Weighted clusters for the spin-1/2 Heisenberg model on a 1/4-depleted triangular lattice, J = (0.6, 0.3, 1)

Spins 1/2 sit on an infinite triangular lattice with 1/4 of its sites removed. Its 2D cell has three sites (A1, A2, B), and B(1,0) is B shifted by (1,0) cells. Each cell's six bonds form three symmetry classes:
class 1, J₁ = 0.6: A1–B, A1–B(1,0), A2–B, A2–B(1,0) (making one-dimensional strands)
class 2, J₂ = 0.3: A1–A2(0,−1) (making dimers)
class 3, J₃ = 1: A1–A2 (making dimers)
H = Σ J Sᵢ·Sⱼ counts each bond once, with ħ = 1. Bound the ground-state energy per site, e.

Bounds are rounded outwards (lower ones down, upper ones up), and a tiny safety margin can shift even round values. Unless stated otherwise, gaps and percentages come from the printed numbers.

Let c₁, c₂, c₃ be the means of ⟨S·S⟩ over each class. Then e = 0.8 c₁ + 0.1 c₂ + (1/3)c₃. Adding angular momenta shows c₁ + c₂ ≥ −1 on a two-arm star (A1, B, A2(0,−1)), 2c₁ + c₂ ≥ −5/4 on a three-arm star (A1, B, A2(0,−1), B(1,0)) and 2c₁ + c₃ ≥ −3/4 on a triangle (A1, A2, B). Multiplying by 1/15, 1/30 and 1/3 and summing gives e ≥ −0.3584.

Any state bounds e from above. These repeat a unit along the given cell vectors, perhaps with commuting or disjoint gates on top, so that interval arithmetic can evaluate them on the infinite lattice.
optimized unit | repeated by | e ≤
six unentangled spins | (1,0) (0,2) | −0.1683
six spins with 12 commuting gates exp(−iθSᶻSᶻ), one a bond, in local axes | (1,0) (0,2) | −0.2551
one 12-site cluster | (2,0) (0,2) | −0.2861
one 12-site cluster joined by three 4-site gates | (2,0) (0,2) | −0.2869

For Anderson's cluster bound, spread one cell's total couplings, 2.4 for c₁, 0.3 for c₂ and 1 for c₃, over the matching terms in a cluster, to make an operator W. Averaged over its symmetry copies, ⟨W⟩ = 3e in the ground state, so e ≥ λ/3 for its lowest eigenvalue λ. The weights can be tuned, and other terms added with weights that cancel over equivalent places, since neither changes that average. These are six of 50 clusters tried with tuned weights, each the best trade-off of bound and simplicity in its size range, except V, picked as a weaker contrast:
I, a class-1 bond with four of its five neighbours: A1, B, A2, B(1,0), A1(−1,0), A2(0,−1)
II, a triangle with its five neighbours: A1, A2, B, B(1,0), A1(−1,0), A2(−1,0), A1(0,1), A2(0,−1)
III, B with its four neighbours and six further sites: B, A1, A2, A1(−1,0), A2(−1,0), B(1,0), B(−1,0), A1(0,1), A2(0,−1), A1(−1,1), A2(−1,−1)
IV, A1 with its four neighbours and eight further sites: A1, A2(0,−1), A2, A1(0,−1), A1(0,1), B, B(1,0), B(0,−1), B(1,−1), A1(1,0), A1(−1,0), A2(1,0), A2(−1,0)
V, B with its four neighbours and eight further sites: B, A1, A2, A1(−1,0), A2(−1,0), B(1,0), B(−1,0), A1(0,1), A2(0,−1), A1(−1,1), A2(−1,−1), B(0,1), B(0,−1)
VI, a class-3 bond with its four neighbours and ten further sites: A1, A2, B, B(1,0), A1(0,1), A2(0,−1), A1(0,−1), A2(0,1), B(0,1), B(0,−1), B(1,1), B(1,−1), A1(1,0), A1(−1,0), A2(1,0), A2(−1,0)

The table has certified lower bounds on e, with the number of free weights in brackets. The gap is from a row's best bound to the best trial state's energy, relative to that energy's magnitude, 0.2869.
cluster | sites | bonds by class | equal weights | tuned weights | added pair terms | added four-site terms | gap | seconds
I | 6 | 5+1+1 | −0.3888 | −0.3179 (4) | −0.3179 (5) | −0.3177 (11) | 11% | 0.1
II | 8 | 6+2+2 | −0.3605 | −0.3023 (3) | −0.3020 (4) | −0.3009 (15) | 4.9% | 0.2
III | 11 | 8+4+2 | −0.3006 | −0.2982 (1) | −0.2979 (3) | −0.2967 (11) | 3.4% | 0.7
IV | 13 | 12+2+4 | −0.3649 | −0.2961 (8) | −0.2955 (23) | not run | 3.0% | 2
V | 13 | 12+4+2 | −0.3892 | −0.2982 (2) | −0.2978 (5) | not run | 3.8% | 0.6
VI | 16 | 16+2+5 | −0.3634 | −0.2951 (5) | −0.2946 (12) | not run | 2.7% | 21
On VI, tuned weights close 89% of the gap from −0.3634 and added pair terms 0.65%.

Number the sites of IV from 1 to 13. Each row's terms share its weight evenly.
for | terms | equal weight | mean in a ground state of that W | tuned weight
c₁ | 1–6, 1–7 | 0.4 | −0.471 | 0.7538
c₁ | 2–8, 2–9 | 0.4 | −0.469 | 0.2266
c₁ | 3–6, 3–7 | 0.4 | −0.373 | 0.7386
c₁ | 4–8, 4–9 | 0.4 | −0.500 | 0.1539
c₁ | 6–11, 7–10 | 0.4 | 0.000 | 0.2635
c₁ | 6–13, 7–12 | 0.4 | 0.000 | 0.2636
c₂ | 1–2 | 0.15 | −0.196 | 0.2006
c₂ | 3–5 | 0.15 | −0.424 | 0.0994
c₃ | 1–3 | 0.25 | 0.162 | 0.6461
c₃ | 2–4 | 0.25 | 0.232 | 0.192
c₃ | 10–12, 11–13 | 0.5 | −0.750 | 0.1619
Equal weights let c₁ be −0.500 on 4–8 but 0.000 on the equivalent 6–13. Tuning gives these two terms the weights 0.077 and 0.13, and both means become −0.246 in a mixture of the tuned W's lowest states. For total Sᶻ = 1/2, 3/2, 5/2, 7/2, 9/2, W's lowest levels are −0.8883, −0.8883, −0.8852, −0.7757, −0.5009, and no other sector goes below the least of them. With these rounded weights, interval Cholesky factorization proves W ≥ −0.8883, so e ≥ −0.2961.

That optimum still tells apart operators that the lattice makes equivalent. Added terms equalize the sets (a), (b) and (c) in turn, each the best of up to four tried, using five of the 15 further free weights.
set | added terms | mean just before its turn | weight
(a) | S·S on 6–7 | 0.161 | −0.0086
(a) | S·S on 8–9 | 0.250 | 0.0086
(b) | S·S on 2–12, 2–13 | −0.038 | −0.0085
(b) | S·S on 4–10, 4–11 | 0.038 | 0.0085
(b) | S·S on 5–10, 5–11 | 0.015 | 0
(c) | S·S on 1–4 | 0.084 | −0.0115
(c) | S·S on 1–5 | 0.112 | 0.0185
(c) | S·S on 2–3 | 0.091 | −0.007
The eleven earlier weights are now 0.7574, 0.2465, 0.7304, 0.163, 0.2522, 0.2505, 0.1959, 0.1041, 0.6478, 0.2026, 0.1496. With this rounding, W ≥ −0.8869, so e ≥ −0.2957, a gain of 0.0004. With unrounded weights, the three steps bring 51%, 30% and 19% of the gain. The table's −0.2955 comes from a separate certificate, with all 23 free weights tuned to seven decimals.

The best lower bound is the table's entry for VI with added pair terms, whose certificate isn't printed. So −0.2946 ≤ e ≤ −0.2869, which is 0.1186 to 0.1263 below the unentangled state's −0.1683. Diagonalizing 18 sites with periods (3,0) (0,2) gives an uncertified −0.2895.
uncertified mean | optimum of cluster VI | best trial state | difference × coefficient in e
c₁ | −0.2460 | −0.2425 | 0.0028
c₂ | −0.2353 | −0.0700 | 0.0165
c₃ | −0.2225 | −0.2579 | −0.0118
The last column adds up to 0.0075, which differs from cluster VI's gap of 0.0077 owing to rounding.

Retuning cluster IV, without added terms, at other values of J₁ gives these bounds, beside its uncertified means:
J₁ | e ≥ | c₁ | c₂ | c₃
0 | −0.2534 | 0.00 | −0.07 | −0.74
0.2 | −0.2537 | −0.003 | −0.08 | −0.73
0.4 | −0.2561 | −0.03 | −0.13 | −0.69
0.8 | −0.3670 | −0.28 | −0.34 | −0.09
1 | −0.4489 | −0.33 | −0.41 | 0.11
1.4 | −0.6373 | −0.36 | −0.36 | 0.23
Used as a trial state at another J₁, the original ground state has energy e + ((4/3)c₁)(J₁ − 0.6), which can't be below that row's bound. Since e ≤ −0.2869, J₁ = 0.8 gives c₁ ≥ (−0.3670 + 0.2869)/(4/15) ≥ −0.301 and J₁ = 0.4 gives c₁ ≤ (−0.2561 + 0.2869)/(−4/15) ≤ −0.115.